Inner projections for two particles on a 3-sphere, with Rydberg-dressed repulsion

Two spin-½ fermions on the surface of a 3-sphere in ℝ⁴ have H = −½(∇₁² + ∇₂²) + V, with V = 8/(1 + r⁶) along the chord r, for unit radius. E is the lowest level of symmetry ³Dᵉ, whose states are functions of r times x₁y₁ − x₂y₂.

Bounds are rounded outwards (lower ones down, upper ones up). Gaps come from the printed numbers.

Write the state as f(r) times the free state with orbital momenta 0 and 2. On f, H = 4 + K + V, and means ⟨…⟩ have the weight r⁴(4 − r²)^(3/2) on [0, 2]. Here Krᵏ = ¼k(k + 8) rᵏ − k(k + 3) rᵏ⁻², so Kr² = −10 + 5r² and Kr³ = −18r + (33/4)r³. Its levels are 0, 5, 12, … ⟨Krᵏ⟩ = 0 and ⟨r⟩ = μ = (4096/945)/π ≈ 1.379680 give ⟨r²⟩ = 2, ⟨r³⟩ = (24/11)μ, ⟨r⁴⟩ = 14/3, ⟨r⁵⟩ = (768/143)μ, ⟨r⁶⟩ = 12, ⟨r⁷⟩ = (2048/143)μ, ⟨r⁸⟩ = 33, ⟨r⁹⟩ = (98304/2431)μ, ⟨r¹⁰⟩ = 286/3, ⟨r¹¹⟩ = (5505024/46189)μ and ⟨r¹²⟩ = 286.

Schwarz's inequality gives V ≥ |g⟩⟨g|/⟨g²/V⟩ for any g. Choosing g = (K − ε)f makes this weaker repulsion solvable: it lifts as many of K's levels above ε as the quadratic form G = ⟨fg⟩ + ⟨g²/V⟩ has negative directions. Try f = 1, with Kf = 0 and 1/V = (1 + r⁶)/8:
⟨(1 + r⁶)f²⟩ = ⟨1 + r⁶⟩ = 1 + 12 = 13.
So G = (13/8)ε² − ε, negative from 0 to 0.615. Hence E − 4 ≥ 0.615.

At ε = 1.264, one level must be lifted:
f = 1 + 2.6r² − 0.65r³
g = −27.264 + 11.7r + 9.7136r² − 4.5409r³
⟨fg⟩ ≈ ⟨−27.264 + 11.7r − 61.1728r² + 43.6007r³ + 17.65036r⁴ − 18.12018r⁵ + 2.951585r⁶⟩ ≈ −18.6987
⟨g²/V⟩ ≈ ⟨92.91571 − 79.7472r − 49.09665r² + 59.36305r³ − 1.487879r⁴ − 11.02712r⁵ + 95.49318r⁶ − 79.7472r⁷ − 49.09665r⁸ + 59.36305r⁹ − 1.487879r¹⁰ − 11.02712r¹¹ + 2.577472r¹²⟩ ≈ 18.6932.
G ≈ −0.0055 < 0, so E − 4 ≥ 1.264. Bazley's projection on 1, 2, 4, 8 and 16 of K's eigenfunctions gives 0.615, 1.151, 1.2666, 1.272740 and 1.272829598.

Building f from the first n of 1, r², r³, …, with Rayleigh–Ritz in the same, encloses E − 4. Gaps are relative to V's shift of this level, about 1.27.
n | lower | upper | gap | time
2 | 1.15 | 1.29 | 11% | 10 ms
3 | 1.2643 | 1.2743 | 0.79% | 10 ms
4 | 1.2649 | 1.2733 | 0.66% | 20 ms
6 | 1.27203 | 1.27287 | 0.066% | 20 ms
8 | 1.272750 | 1.272832 | 0.0065% | 40 ms
12 | 1.27282880 | 1.27282963 | 6.5×10⁻⁵% | 80 ms
16 | 1.272829600 | 1.272829614 | 1.1×10⁻⁶% | 0.14 s
So 5.272829600 ≤ E ≤ 5.272829614.